Free energy of the spin-½ transverse-field Ising ferromagnet on the square lattice with two types of bond at T = 3

The infinite square lattice has sites A and B in each cell (x,y). With a bare letter meaning cell 0, the bonds of type 1 are the translates of A–A(0,1) and A–B; those of type 2 are the translates of A–B(−1,0) and B–B(0,1). Each site has Pauli matrices X, Y, Z, and H is the sum of −XᵢXⱼ over bonds of type 1, −(1/4) XᵢXⱼ over bonds of type 2 and −2 Zᵢ over sites. Bound f = −T ln tr e^(−H/T) per site.

Bounds are rounded outwards (lower ones down, upper ones up). Gaps and their scale Δ come from the printed numbers, and Δ is rounded up.

Cover the lattice with copies of a tile of N sites. The product of their Gibbs states gives Nf ≤ −T ln tr e^(−H_tile/T) + ⟨cut bonds⟩ (Gibbs–Bogoliubov).

The tile 1 = A, 2 = B has these levels.
even number of ↓: on ↑↑, ↓↓, [−4, −1; −1, 4] gives −√17, √17
odd number of ↓: on ↑↓, ↓↑, [0, −1; −1, 0] gives −1, 1
The trace is e^(1.37437) + e^(1/3) + e^(−1/3) + e^(−1.3744) ≈ 6.3177, and the cut bonds average zero, so f ≤ −2.7650.

The tile 1 = A(0,−1), 2 = B(0,−1), 3 = A, 4 = B, repeated by (1,0) and (0,2), has these levels.
even number of ↓: the characteristic polynomial has the factor 4096E⁶ − 310016E⁴ + 1508144E² − 13689, and the levels are −8.394, −2.284, −3/4, −0.095, 0.095, 3/4, 2.284, 8.394
odd number of ↓: −5.992, −4.499, −3.634, −2.627, 2.627, 3.634, 4.499, 5.992
With them unrounded, the trace is e^(2.80) + e^(2.00) + e^(1.50) + e^(1.21) + e^(0.88) + … ≈ 41.826, so f ≤ −2.8001.

These are the bounds from the tiles found to keep the most squared coupling, with times that leave out that search.
N | bonds kept | f ≤ | time
2 | 1 of 4 | −2.7650 | <0.01 s
4 | 4 of 8 | −2.8001 | <0.01 s
6 | 7 of 12 | −2.8119 | <0.01 s
8 | 10 of 16 | −2.8178 | 0.02 s
10 | 13 of 20 | −2.8214 | 0.3 s

Now order the sites by y, then x, then letter. Give each a shield, a few earlier sites, and let h be its bonds to earlier sites plus its field. By strong subadditivity, f is at least the mean over sites of ⟨h⟩ − T[S(site and shield) − S(shield)]. Each term alone is at least −T ln λmax(R), where R is e^(−h/T) traced over the site.
A has the earlier neighbours B(−1,0), A(0,−1), and R has eigenvalues 2.529 (×2), 2.651 (×2). Its shield then grows by B(0,−1), A(1,−1).
B has the earlier neighbours A, B(0,−1), and R has eigenvalues 2.529 (×2), 2.651 (×2). Its shield then grows by A(1,−1), B(1,−1).
So −(3/2) ln(2.651 × 2.651) gives f ≥ −2.93. The Markov entropy decomposition instead minimizes that mean over density matrices that agree wherever their images under H's symmetries overlap, with shields grown to k sites. Its gap to the best tiling's f ≤ −2.8214 is given relative to Δ = 0.762, the most that the best lower bound lets f lie below −T ln 2.
k | unknown averages | f ≥ | gap/Δ | time
2 | 34 | −2.8820 | 8.0% | 0.09 s
3 | 124 | −2.8466 | 3.3% | 0.2 s
4 | 496 | −2.8412 | 2.6% | 1 s

These are some uncertified averages in the density matrices that attain those bounds, with a dash where none of them holds the sites.
average | k = 2 | k = 3 | k = 4
⟨XX⟩ on A, A(0,1) | 0.299 | 0.276 | 0.264
⟨XX⟩ on A, B | 0.294 | 0.272 | 0.265
⟨XX⟩ on A, B(−1,0) | 0.271 | 0.132 | 0.081
⟨XX⟩ on B, B(0,1) | 0.266 | 0.102 | 0.089
⟨Z⟩ on A | 0.511 | 0.530 | 0.537
⟨Z⟩ on B | 0.550 | 0.561 | 0.563
⟨XX⟩ on A, B(0,−1) | 0.734 | 0.142 | 0.097
⟨XX⟩ on B(−1,0), A(0,−1) | 0.734 | 0.211 | 0.058
⟨XX⟩ on B(−1,0), B(0,−1) | – | 0.683 | 0.063

For comparison, the high-temperature series −T ln 2 − (81/32)T⁻¹ + (8297/3072)T⁻³ is no bound. It is set beside the bounds on f here.
T | k = 3 ≥ | tiles ≤ | series
12 | −8.529 | −8.521 | −8.527
6 | −4.572 | −4.558 | −4.568
3 | −2.847 | −2.821 | −2.823
3/2 | −2.283 | −2.245 | −1.927
3/4 | −2.185 | −2.134 | 2.507